Contact wells on a line

(a) A particle on the line has H = −d²/dx² − Σgᵢδ(x − xᵢ) (ħ²/2m = 1), with g = (2, 2, 3/2) at the points 0, 2, 3. Enclose the lowest energy E₀.
(b) As in (a), with g = (2, 3, 3/2).

Bounds are rounded outwards (lower ones down, upper ones up). Gaps and percentages come from the rounded numbers as printed.

(a) At fixed values v on the wells, the least ∫(ψ′² + κ²ψ²) is κv·Mv. A stretch of length L adds coth κL to M's diagonal at both ends and −1/sinh κL between them, and a half-line adds 1. So E₀ ≥ −κ² exactly when κM − diag g ≥ 0, and as no off-diagonal entry is positive it is enough that κ(Mv)ᵢ ≥ gᵢvᵢ for one positive v. Rational e^κ makes M rational.

κ = ln(7/2) gives (coth, 1/sinh) = (53/45, 28/45) for L = 1 and (2417/2385, 392/2385) for L = 2. With v = (2, 4, 3),
  (8036/2385) ln(7/2) ≥ 4, as (Mv)₁ = 9604/2385 − 1568/2385 = 8036/2385
  (15668/2385) ln(7/2) ≥ 8, as (Mv)₂ = −784/2385 + 6968/795 − 28/15 = 15668/2385
  (182/45) ln(7/2) ≥ 9/2, as (Mv)₃ = −112/45 + 98/15 = 182/45
so E₀ ≥ −ln²(7/2) > −1.57.

κ = ln 3 gives (coth, 1/sinh) = (5/4, 3/4) for L = 1 and (41/40, 9/40) for L = 2. Then v = (1, 1, 1) has Mv = (9/5, 13/10, 3/2), and κv·Mv = (9/5 + 13/10 + 3/2) ln 3 < 2 + 2 + 3/2 = Σgv². So E₀ ≤ −ln²3 < −1.20.

So −1.57 ≤ E₀ ≤ −1.20, a gap of 26% of |E₀|. Numerically (uncertified) E₀ ≈ −1.447. On the same scale the lower bound misses it by 8.5%, and the upper by 17%.

(b) κ = ln 7 gives (coth, 1/sinh) = (25/24, 7/24) for L = 1 and (1201/1200, 49/1200) for L = 2. With v = (1, 1, 1),
  (49/25) ln 7 ≥ 2, as (Mv)₁ = 2401/1200 − 49/1200 = 49/25
  (171/100) ln 7 ≥ 3, as (Mv)₂ = −49/1200 + 817/400 − 7/24 = 171/100
  (7/4) ln 7 ≥ 3/2, as (Mv)₃ = −7/24 + 49/24 = 7/4
so E₀ ≥ −ln²7 > −3.79.

κ = ln 5 gives (coth, 1/sinh) = (13/12, 5/12) for L = 1 and (313/312, 25/312) for L = 2. With v = (1, 5, 2),
  (125/78) ln 5 ≥ 2, as (Mv)₁ = 625/312 − 125/312 = 125/78
  (495/52) ln 5 ≥ 15, as (Mv)₂ = −25/312 + 1085/104 − 5/6 = 495/52
  (25/12) ln 5 ≥ 3, as (Mv)₃ = −25/12 + 25/6 = 25/12
so E₀ ≥ −ln²5 > −2.60.

κ = ln(9/2) gives (coth, 1/sinh) = (85/77, 36/77) for L = 1 and (6577/6545, 648/6545) for L = 2. Then v = (0, 2, 1) has Mv = (−1296/6545, 24544/6545, 90/77), and κv·Mv = (49088/6545 + 90/77) ln(9/2) < 12 + 3/2 = Σgv². So E₀ ≤ −ln²(9/2) < −2.26.

So −2.60 ≤ E₀ ≤ −2.26, a gap of 14% of |E₀|. Numerically (uncertified) E₀ ≈ −2.451. On the same scale the lower bounds −3.79 and −2.60 miss it by 55% and 6.1%, and the upper by 7.8%.